The one-dimensional soft-Coulomb model of N⁴⁺

Three electrons on a continuous line repel by w(r) = 1/√(r² + 1), in atomic units. A nucleus of charge 7 attracts each with v(x) = −7/√(x² + 1). E is the lowest doublet, and E′ the second doublet.

Bounds, including those on v and orbital energies, are rounded outwards (lower ones down, upper ones up). Gaps come from the printed numbers.

Cutting the line at ±8 with Neumann conditions can only lower E, and v ≥ −0.869 outside. With one, two or three electrons out there, their repulsion dropped and the rest bounded as below, the energy is at least −10.952 − 0.869 = −11.821, −5.900 − 2 × 0.869 = −7.638 or −3 × 0.869 = −2.607. So a lower bound for |x| < 8 holds on the whole line, up to −11.821.

At the nucleus, v(0) = −7. Inside the cuts, orbitals 1 to 6 have energies of at least −5.900, −4.107, −2.963, −2.210, −1.700, −1.343. Dropping w gives E ≥ −2 × 5.900 − 4.107 = −15.907.

A preliminary trial state gives E ≤ −13.72. Bazley's inequality w ≥ P[P(w + c)⁻¹P]⁻¹P − c holds for any projection P and shift c > 0. If P keeps the orbital products with energy under the cutoff −13.72 + 3c, all others stay at or above −13.72, and a finite matrix gives the bound. Projected singly, the pairs in the orbitals (1,1,2), even or odd under exchange, would trade means for harmonic means:
pair | number | ⟨w⟩ | 1/⟨1/(w + 0.05)⟩ − 0.05
(1,1) even | 1 | 0.853 | 0.825
(1,2) odd | 1.5 | 0.726 − 0.083 ≈ 0.643 | 0.607
(1,2) even | 0.5 | 0.726 + 0.083 ≈ 0.809 | 0.767
First order is about −15.907 + 0.853 + 1.5 × 0.643 + 0.5 × 0.809 ≈ −13.685. The cutoff −13.57 keeps four doublets and gives −13.779. The best trial state's main configurations in the first eight orbitals have these uncertified weights.
orbitals | energy | in that matrix's lowest state | in the best trial state
(1,1,2) | −2 × 5.900 − 4.107 = −15.907 | 0.9906 | 0.9817
(1,1,4) | −2 × 5.900 − 2.210 = −14.010 | 0.0094 | 0.0112
(1,2,3) | −5.900 − 4.107 − 2.963 = −12.970 | left out | 0.0059
(1,1,6) | −2 × 5.900 − 1.343 = −13.143 | left out | 0.0005
(1,2,5) | −5.900 − 4.107 − 1.700 = −11.707 | left out | 0.0002
all others | – | under 0.0005 | 0.0005

Rayleigh–Ritz with walls at ±8 gives upper bounds, and gaps are relative to w's effect, 2.19.
c | cutoff | Neumann states | lower | upper | gap | time
0.05 | −13.57 | 4 | −13.779 | −13.701 | 3.6% | 80 ms
0.5 | −12.22 | 12 | −13.732 | −13.718 | 0.64% | 90 ms
1 | −10.72 | 32 | −13.7254 | −13.7205 | 0.22% | 50 ms
2 | −7.72 | 142 | −13.72221 | −13.72139 | 0.037% | 0.15 s
3 | −4.72 | 441 | −13.72174 | −13.72152 | 0.010% | 0.27 s
So −13.72174 ≤ E ≤ −13.72152. Removing electrons in turn (the least spin is lowest, by Lieb–Mattis) leaves N⁵⁺ in [−10.95193, −10.95192], costing 2.76959 to 2.76982, then N⁶⁺ in [−5.89941, −5.89940], costing 5.05251 to 5.05253.

The same method encloses the other state.
state | bound without w (inside the cuts) | main orbitals and weight | lower | upper | minus E
second doublet | −14.763 | (1,1,3), 95% | −12.81485 | −12.81468 | [0.90667, 0.90706]

Heavier nuclei give:
nuclear charge | E | E′ − E
8 | [−16.24279, −16.24254] | [1.06694, 1.06740]
9 | [−18.79562, −18.79533] | [1.21930, 1.21982]
11 | [−23.97540, −23.97535] | [1.50443, 1.50477]